O(3) quantum rotors on the stacked honeycomb lattice

Each site of the infinite stacked honeycomb lattice (honeycomb layers directly above one another) has a unit vector n with 3 components, whose squared angular momentum L² has levels l(l + 1). A site has 3 in-plane bonds and 2 interlayer bonds.
H = ½ Σ L_i² − (1/3) Σ_in-plane n_i·n_j − (1/6) Σ_interlayer n_i·n_j.
Bound the ground-state energy per site, e.

Bounds are rounded outwards (lower ones down, upper ones up). Gaps come from the printed bounds.

Write the coupling as −(2/3)n·γn, where the matrix γ has 1/4 on in-plane bonds and 1/8 on interlayer bonds. Then −1 ≤ γ ≤ 1, and dropping L² gives e ≥ −2/3. Next give each bond the share |γ_ij| of its ends' kinetic energy. Its ground state is rotation invariant, and there it is |γ_ij| times the pendulum L² − (4/3) cos θ, with cos θ = n_i·n_j, which is tridiagonal on the zonal harmonics C_l, since cos θ C_l = ((l + 1)C_(l+1) + l C_(l−1))/(2l + 1). Its off-diagonal entries are negative, so putting any positive numbers in place of the C_l bounds it by the least ratio of a row's value to its C_l. Successive ratios C_l/C_(l−1) = 0.203, 0.0856, 0.0497, 1, 1, … give at least −0.271. The shares add up to ½ per site, so e ≥ −0.136.

Completing a square gives L_i² ≥ div F_i − F_i² for any tangent field F_i. For a matrix B = b(γ), let F_i be the part of (Bn)_i tangent to the sphere, and s = n_i·(Bn)_i. Then L_i² ≥ 2(B_ii − s) + s² − (Bn)_i², and s² − 2s ≥ −1. What is left of H is a quadratic form in unit vectors, which its extreme eigenvalue bounds, so
e ≥ tr b − 1/2 − ½ max(b² + (4/3)γ),
with the trace taken per site and the maximum over −1 ≤ γ ≤ 1. Closed walks, with steps u = 1/4 and v = 1/8, give tr γ² = 3u² + 2v² = 7/32, tr γ⁴ = 15u⁴ + 36u²v² + 6v⁴ = 195/2048 and tr γ⁶ = 93u⁶ + 450u⁴v² + 270u²v⁴ + 20v⁶ ≈ 0.0544, while tr γ = tr γ³ = tr γ⁵ = 0.
b = 1.237 − 0.539γ has tr b = 1.237 and b² + (4/3)γ = 1.530169 − (229/1500000)γ + 0.290521γ² ≤ 1.8209, so e ≥ −0.174.
b = 1.236 − 0.581γ − 0.2γ² has tr b = 1.19225 and b² + (4/3)γ = 1.527696 − (38587/375000)γ − 0.156839γ² + 0.2324γ³ + 0.04γ⁴ ≤ 1.5404, so e ≥ −0.078.
b = 1.215 − 0.549γ − 0.188γ² − 0.1γ³ has tr b ≈ 1.17388 and b² + (4/3)γ = 1.476225 − (221/300000)γ − 0.155439γ² − 0.036576γ³ + 0.145144γ⁴ + 0.0376γ⁵ + 0.01γ⁶ ≤ 1.4763, so e ≥ −0.065.
The spherical model's b = √(4/3 − (4/3)γ) has tr b ≥ 1.1160 by Gauss quadrature, so e ≥ −0.051, which is the spin-wave energy less 1/2.

From above, independent rotors with |ψ|² = exp(κ cos θ) have ⟨cos θ⟩ = m(κ) = coth κ − 1/κ and energy ¼κm − (2/3)m². No κ that was tried goes below 0. Let h = (4/3)γn. The Jastrow state |ψ|² = exp(½β Σ n·h) has, by parts, the energy (¼β − ½)⟨n·h⟩. Take β = 0.92. Given the neighbours, n·h has the mean |h|m(β|h|). As m(x)/x falls, |h| ≤ 4/3, and ⟨h²⟩ ≥ 7/18 by Griffiths' inequality, ⟨n·h⟩ ≥ (7/24)m(92/75) ≥ 0.1087, and e ≤ −0.029. If |ψ|² is the distribution of the directions of correlated Gaussian vectors, the bound is only −0.023.

The table collects the lower bounds, by the degree of b. Gaps to −0.029 are relative to the best trial state's |e|, 0.029.
method | e ≥ | gap | seconds
single bonds | −0.136 | 369% | –
degree 1 | −0.174 | 500% | 0.005
degree 2 | −0.078 | 169% | 0.008
degree 3 | −0.065 | 124% | 0.01
degree 5 | −0.054 | 86% | 0.01
degree 8 | −0.052 | 79% | 0.04
square root | −0.051 | 76% | 0.09
So −0.051 ≤ e ≤ −0.029. Second-order perturbation theory gives −(3/2 × 1/9 + 1/36)/6 ≈ −0.032, which isn't excluded. Spin waves give −2/3 + 1.116 ≈ 0.45, above a trial state.

With N components, the coupling scaled as N(N − 1), and the better lower bound's gap relative to the size of the upper bound:
N | factor | e ≥ (bonds) | e ≥ (square root) | e ≤ | state | gap
2 | 1/3 | −0.0458 | −0.0251 | −0.0099 | Jastrow | 154%
5 | 10/3 | −0.446 | −0.139 | −0.096 | Jastrow | 45%
9 | 12 | −1.578 | −0.445 | −0.352 | Gaussian | 26%
16 | 40 | −5.227 | −1.403 | −1.232 | Gaussian | 14%
32 | 496/3 | −21.51 | −5.61 | −5.25 | Gaussian | 6.9%